Closed walks for free fermions on an infinite decorated chain of four sites per cell

Each site has one fermion mode, and the number of particles is free. H is the sum of h over all shifts of the site numbers by multiples of 4. Enclose the ground-state energy per cell, e₀, for
  (a) h = (−2c₁†c₂ − 3c₁†c₃ − c₂†c₅ − c₂†c₇ − c₃†c₄ + h.c.) + c₄†c₄
  (b) h = (−2c₁†c₂ − c₁†c₃ − c₂†c₅ − c₂†c₇ − 2c₃†c₄ + h.c.)
  (c) h = (−c₁†c₂ − c₁†c₃ − 3c₂†c₅ − 3c₂†c₇ − c₃†c₄ + h.c.) + c₁†c₁ + c₂†c₂ + 2c₃†c₃ + 2c₄†c₄

Bounds, including intermediate ones, are rounded outwards (lower ones down, upper ones up). Percentages come from the rounded numbers as printed.

(a) Let T be the one-particle matrix, with traces per cell. Filling its negative levels gives e₀ = (tr T − S)/2, with S = tr |T|. S is bounded through the traces of powers of T, which are sums over closed walks. Here tr T = 1. Applied to each site's unit vector, T, T² and T³ give the nonzero amplitudes (with × marking repeats)
  site 1: {−3, −2, −1}, {1, 2 ×3, 3 ×2, 14}, {−48, −32, −19, −6 ×5, −4, −2 ×2, 2}
  site 2: {−2, −1 ×2}, {1, 2 ×2, 3 ×2, 6 ×2}, {−32, −19, −16, −6 ×4, −4, −2 ×4}
  site 3: {−3, −1 ×2}, {−1, 1, 2, 3, 6, 11}, {−48, −16, −12, −6 ×4, −5, −2 ×2}
  site 4: {−1, 1}, {−1, 1, 2, 3}, {−12, −6, −2 ×2, 2, 3}
Their squared norms add up to tr T² = 14 + 6 + 11 + 2 = 33, tr T⁴ = 227 + 99 + 172 + 15 = 513 and tr T⁶ = 3897 + 1817 + 2881 + 201 = 8796. By Hölder's inequality, √((tr T²)³/tr T⁴) ≤ S ≤ √(n tr T²) for n sites. That is √(33³/513) ≤ S ≤ √(4·33), or 8.3697 ≤ S ≤ 11.4892.

By the rows' sums of absolute values, every level has a size x between 0 and 6. Sum over the levels a polynomial that is nonnegative there, and whose only odd power is x:
  (2x − 5)²(6 − x)(x + 11) = −4x⁴ + 339x² − 1445x + 1650, so S ≤ (−4·513 + 339·33 + 1650·4)/1445 = 3147/289 ≤ 10.8893
  (x² − 6x + 7)²(x² + 12x + 43) = x⁶ − 51x⁴ + 1191x² − 3024x + 2107, so S ≤ (8796 − 51·513 + 1191·33 + 2107·4)/3024 = 7591/756 ≤ 10.0411
  x(x − 4)²(6 − x)(7x² + 98x + 400) = −7x⁶ + 524x⁴ − 16192x² + 38400x, so S ≥ (7·8796 − 524·513 + 16192·33)/38400 ≥ 8.5181
Finally, e₀ = (1 − S)/2.

Hence −4.5206 ≤ e₀ ≤ −3.7590, a gap of 18% of the upper bound's depth below the spectrum's mean (at 1/2). A grid of wavevectors gives −4.212 (uncertified).

(b) Here tr T = 0. Applied to each site's unit vector, T, T² and T³ give the nonzero amplitudes
  site 1 (and 2, in another order): {−2, −1 ×2}, {1 ×2, 2 ×4, 6}, {−16, −11 ×2, −4 ×2, −2 ×7}
  site 3: {−2, −1 ×2}, {1 ×2, 2 ×2, 6}, {−12, −11 ×2, −2 ×7}
  site 4: {−2}, {2 ×2, 4}, {−12, −4 ×2, −2 ×2}
So tr T² = 2·6 + 6 + 4 = 22, tr T⁴ = 2·54 + 46 + 24 = 178 and tr T⁶ = 2·558 + 414 + 184 = 1714. By Hölder's inequality, √(22³/178) ≤ S ≤ √(4·22), or 7.7343 ≤ S ≤ 9.3809.

Now x ≤ 4:
  (x − 2)²(4 − x)(x + 8) = −x⁴ + 44x² − 144x + 128, so S ≤ (−178 + 44·22 + 128·4)/144 = 217/24 ≤ 9.0417
  (x² − 5x + 6)²(x² + 10x + 31) = x⁶ − 32x⁴ + 583x² − 1500x + 1116, so S ≤ (1714 − 32·178 + 583·22 + 1116·4)/1500 = 8.872
  x(2x − 5)²(4 − x)(36x² + 324x + 845) = −144x⁶ + 4504x⁴ − 56325x² + 84500x, so S ≥ (144·1714 − 4504·178 + 56325·22)/84500 ≥ 8.0976
Finally, e₀ = −S/2.

Hence −4.436 ≤ e₀ ≤ −4.0488, a gap of 9.6% of the upper bound's depth below the spectrum's mean (at 0). A grid of wavevectors gives −4.372.

(c) Here tr T = 6. Applied to each site's unit vector, T, T² and T³ give the nonzero amplitudes
  site 1: {−3, −1 ×2, 1}, {−3, −2, 1, 3 ×3, 6, 12}, {−60, −32, −9, −4, −3 ×3, 6 ×2, 8, 9, 17}
  site 2: {−3 ×2, −1, 1}, {−6, −3, −2, 1, 3 ×3, 20}, {−72, −60, −32, −9 ×2, −5, −3, −1, 6 ×2, 12, 49}
  site 3: {−3, −1 ×2, 2}, {−6, −4, 1, 3, 6, 15}, {−72, −23, −9, −5, −3 ×3, 8, 9, 46}
  site 4: {−1, 2}, {−4, 1, 3, 5}, {−23, −4, −3, −1, 12, 14}
So tr T² = 12 + 20 + 15 + 5 = 52, tr T⁴ = 221 + 477 + 323 + 51 = 1072 and tr T⁶ = 5254 + 12622 + 8107 + 895 = 26878. By Hölder's inequality, √(52³/1072) ≤ S ≤ √(4·52), or 11.4526 ≤ S ≤ 14.4223.

Now x ≤ 8:
  (2x − 7)²(8 − x)(x + 15) = −4x⁴ + 627x² − 3703x + 5880, so S ≤ (−4·1072 + 627·52 + 5880·4)/3703 ≤ 13.9984
  (x² − 8x + 14)²(x² + 16x + 78) = x⁶ − 86x⁴ + 3788x² − 14336x + 15288, so S ≤ (26878 − 86·1072 + 3788·52 + 15288·4)/14336 ≤ 13.4497
Finally, e₀ = (6 − S)/2.

Hence −3.7249 ≤ e₀ ≤ −2.7263, a gap of 17% of the upper bound's depth below the spectrum's mean (at 3). A grid of wavevectors gives −3.633.